Landau levels with both Rashba and Dresselhaus coupling

An electron in the continuum plane has H = ½π² + 0.2(σ_xπ_y − σ_yπ_x) + 0.3(σ_xπ_x − σ_yπ_y) − 0.25σ_z, with π = p + ½(−y, x) for a field B = 1, Pauli matrices σ and ħ = m = e = 1. With n the Landau index, the parity (−1)ⁿσ_z is conserved. Enclose E, the third Landau level of parity +1.

Bounds, including intermediate ones, are rounded outwards (lower ones down, upper ones up). Relative gaps and percentages come from the printed numbers.

The state (n, σ_z) has energy (n + ½) − 0.25σ_z. The Rashba term joins (n, ↑) to (n + 1, ↓), with the squared element 2·1·0.2²(n + 1) = 0.08(n + 1). The Dresselhaus term joins (n, ↓) to (n + 1, ↑), with 0.18(n + 1). The sector is a chain with energies aᵢ and bonds bᵢ from i to i + 1:
i | n, spin | aᵢ | bᵢ²
0 | 0, ↑ | 0.25 | 0.08
1 | 1, ↓ | 1.75 | 0.36
2 | 2, ↑ | 2.25 | 0.24
3 | 3, ↓ | 3.75 | 0.72
4 | 4, ↑ | 4.25 | 0.4
5 | 5, ↓ | 5.75 | 1.08
6 | 6, ↑ | 6.25 | 0.56
7 | 7, ↓ | 7.75 | 1.44
8 | 8, ↑ | 8.25 | 0.72
9 | 9, ↓ | 9.75 | 1.8

Cutting the chain gives upper bounds. For lower bounds, Cauchy–Schwarz trades each bond b of the tail for shifts −w and −b²/w of its two sites. If the tail then stays above ε, there are at most as many levels below ε as negative pivots dᵢ = aᵢ − ε − bᵢ²/dᵢ₊₁.

Keep 4 sites, with w alternating between 0.45 and 0.15 from b₃ on. Site 4 becomes 4.25 − 0.15 − 0.72/0.45 ≥ 2.500, and site 5 becomes 5.75 − 0.45 − 0.4/0.15 ≥ 2.633. Every two sites these rise by 1.2 and 0.93. At ε = 2.478:
  d₃ = 1.272 − 0.45 ≈ 0.822
  d₂ = −0.228 − 0.24/0.822 ≈ −0.51997
  d₁ = −0.728 + 0.36/0.51997 ≈ −0.03565
  d₀ = −2.228 + 0.08/0.03565 ≈ 0.016
With two negative pivots, E ≥ 2.478. The plain cut at ε = 2.534 has
  d₃ = 1.216
  d₂ = −0.284 − 0.24/1.216 ≈ −0.48137
  d₁ = −0.784 + 0.36/0.48137 ≈ −0.03613
  d₀ = −2.284 + 0.08/0.03613 ≈ −0.070
With three negative pivots, E ≤ 2.534.

Keep 8 sites, with w alternating between 0.26 and 0.11 from b₇ on. Site 8 becomes 8.25 − 0.11 − 1.44/0.26 ≥ 2.60153846, and site 9 becomes 9.75 − 0.26 − 0.72/0.11 ≥ 2.94454545. Every two sites these rise by 0.62 and 0.55. At ε = 2.47972983:
  d₇ = 5.27027017 − 0.26 ≈ 5.01
  d₆ = 3.77027017 − 0.56/5.01 ≈ 3.6585
  d₅ = 3.27027017 − 1.08/3.6585 ≈ 2.9750672
  d₄ = 1.77027017 − 0.4/2.9750672 ≈ 1.635819425
  d₃ = 1.27027017 − 0.72/1.635819425 ≈ 0.830123789
  d₂ = −0.22972983 − 0.24/0.830123789 ≈ −0.518843337
  d₁ = −0.72972983 + 0.36/0.518843337 ≈ −0.035878769
  d₀ = −2.22972983 + 0.08/0.035878769 ≈ 0.0000011
With two negative pivots, E ≥ 2.47972983. The plain cut at ε = 2.47973069 has
  d₇ = 5.27026931
  d₆ = 3.77026931 − 0.56/5.27 ≈ 3.664
  d₅ = 3.27026931 − 1.08/3.664 ≈ 2.97551
  d₄ = 1.77026931 − 0.4/2.97551 ≈ 1.635839
  d₃ = 1.27026931 − 0.72/1.635839 ≈ 0.830128
  d₂ = −0.22973069 − 0.24/0.830128 ≈ −0.5188427
  d₁ = −0.72973069 + 0.36/0.5188427 ≈ −0.035878777
  d₀ = −2.22973069 + 0.08/0.035878777 ≈ −0.00000028
With three negative pivots, E ≤ 2.47973069.

In exact arithmetic, with gaps relative to the cyclotron energy 1:
sites | first w | lower | upper | relative gap | seconds
3 | 0.31 | 2.46 | 2.67 | 0.21 | 0.04
4 | 0.45 | 2.478 | 2.534 | 0.056 | 0.04
5 | 0.14 | 2.4794 | 2.4850 | 0.0056 | 0.03
6 | 0.3 | 2.47972 | 2.48025 | 5.3e-4 | 0.04
8 | 0.26 | 2.47972983 | 2.47973069 | 8.6e-7 | 0.04
10 | 0.24 | 2.47972985635 | 2.47972985689 | 5.4e-10 | 0.04

The eigenstate's weights on sites 0 to 7 are about 0.0055, 0.3389, 0.4532, 0.1578, 0.0425, 0.0019, 1.5e-4 and 3.4e-6 (uncertified). They give ⟨σ_z⟩ ≈ 0.003. Second-order perturbation theory from site 2 gives 2.25 + 0.36/0.5 − 0.24/1.5 ≈ 2.810, which is above the best upper bound by 33% of 1.

The first three levels of each parity:
parity | level | lower | upper
+1 | 1 | 0.19189 | 0.19190
+1 | 2 | 1.35941 | 1.35942
+1 | 3 | 2.47972 | 2.47974
−1 | 1 | 0.48727 | 0.48728
−1 | 2 | 1.38334 | 1.38335
−1 | 3 | 2.27420 | 2.27421
The ground level has parity +1, and the first gap lies between 0.29537 and 0.29539, against 0.5 without spin–orbit coupling.